A conformal image of the disc, of degree 11 and with twofold symmetry

The region is the image of |z| < 1 under f = z + 2z³/9 + 2z⁵/15 + 2z⁷/21 + z⁹/27 + z¹¹/33. Bound the lowest eigenvalue λ of the continuum −∇² with a hard wall.

Bounds are rounded outwards (lower ones down, upper ones up). Gaps and percentages come from the printed bounds.

Here f′ = 1 + 2z²/3 + 2z⁴/3 + 2z⁶/3 + z⁸/3 + z¹⁰/3. As (1 − z²)f′ = 1 − z²/3 − z⁸/3 − z¹²/3 has a positive real part, f is close-to-convex and so one-to-one (Kaplan). Pulled back to the disc, with z = r exp(iθ), the problem is −∇²ψ = λ|f′|²ψ. The area is π(1 + 4/27 + 4/45 + 4/63 + 1/81 + 1/99) ≤ 1.32298π, so with j = 2.4048255…, Faber–Krahn gives λ ≥ j²/1.32298 ≥ 4.371. The trial state 1 − r² gives λ ≤ 1/(1/6 + 1/135 + 2/945 + 1/1134 + 1/8910 + 1/15444) ≤ 5.642. The torsion function solves −∇²w₁ = |f′|² term by term:

source | term of w₁ | ∫source×w₁/π
1 | (1 − r²)/4 | 0.140466
4r⁴/9 | (1 − r⁶)/81 | 0.010885
4r⁸/9 | (1 − r¹⁰)/225 | 0.004464
4r¹²/9 | (1 − r¹⁴)/441 | 0.002430
r¹⁶/9 | (1 − r¹⁸)/2916 | 0.000382
r²⁰/9 | (1 − r²²)/4356 | 0.000263
4r²/3 × cos 2θ | (r² − r⁴)/9 × cos 2θ | 0.009069
8r⁶/9 × cos 2θ | 2(r² − r⁸)/135 × cos 2θ | 0.002546
8r¹⁰/9 × cos 2θ | 2(r² − r¹²)/315 × cos 2θ | 0.001408
4r¹⁴/9 × cos 2θ | (r² − r¹⁶)/567 × cos 2θ | 0.000448
2r¹⁸/9 × cos 2θ | (r² − r²⁰)/1782 × cos 2θ | 0.000155
4r⁴/3 × cos 4θ | (r⁴ − r⁶)/15 × cos 4θ | 0.002287
8r⁸/9 × cos 4θ | 2(r⁴ − r¹⁰)/189 × cos 4θ | 0.000842
4r¹²/9 × cos 4θ | (r⁴ − r¹⁴)/405 × cos 4θ | 0.000267
4r¹⁶/9 × cos 4θ | (r⁴ − r¹⁸)/693 × cos 4θ | 0.000185
4r⁶/3 × cos 6θ | (r⁶ − r⁸)/21 × cos 6θ | 0.000765
4r¹⁰/9 × cos 6θ | (r⁶ − r¹²)/243 × cos 6θ | 0.000161
4r¹⁴/9 × cos 6θ | (r⁶ − r¹⁶)/495 × cos 6θ | 0.000111
2r⁸/3 × cos 8θ | (r⁸ − r¹⁰)/54 × cos 8θ | 0.000100
4r¹²/9 × cos 8θ | (r⁸ − r¹⁴)/297 × cos 8θ | 0.000046
2r¹⁰/3 × cos 10θ | (r¹⁰ − r¹²)/66 × cos 10θ | 0.000038

The last column adds up to m₁ ≤ 0.17732. The disc with the same torsional rigidity πm₁ has a lower level (Kohler-Jobin), so λ ≥ j²/√(8m₁) ≥ 4.8556. Iterate −∇²wₙ₊₁ = |f′|²wₙ exactly, with mₙ = ∫|f′|²wₙ/π and m₀ = area/π. Then wₙ has the energy m₂ₙ₋₁/m₂ₙ, an upper bound, and the variance m₂ₙ₋₂/m₂ₙ − (m₂ₙ₋₁/m₂ₙ)². From below, Payne–Rayner's (∫ψ)² ≥ (4π/λ)∫ψ² gives λ²ⁿ⁺¹ ≥ 4/m₂ₙ, and Temple can use λ₂ ≥ 8.74, twice Faber–Krahn's bound (Krahn–Szegő).

n | m₂ₙ₋₁ | m₂ₙ | variance | Payne–Rayner | Temple | upper | Temple's gap/upper | time so far
1 | 0.177317 | 0.0317748 | 10.495 | 5.0117 | 2.258 | 5.581 | 60% | 6 ms
2 | 0.00590824 | 0.00110788 | 0.24 | 5.1465 | 5.262 | 5.333 | 1.3% | 40 ms
3 | 0.000208249 | 3.91750×10⁻⁵ | 0.022 | 5.1949 | 5.3094 | 5.3159 | 0.12% | 0.2 s

The best mixtures of the first two, three and four iterates put λ in [5.279, 5.321], [5.31297, 5.31379] and [5.313732, 5.313737]. Against the last upper bound, Faber–Krahn is 18% too low, and Kohler-Jobin 8.6%.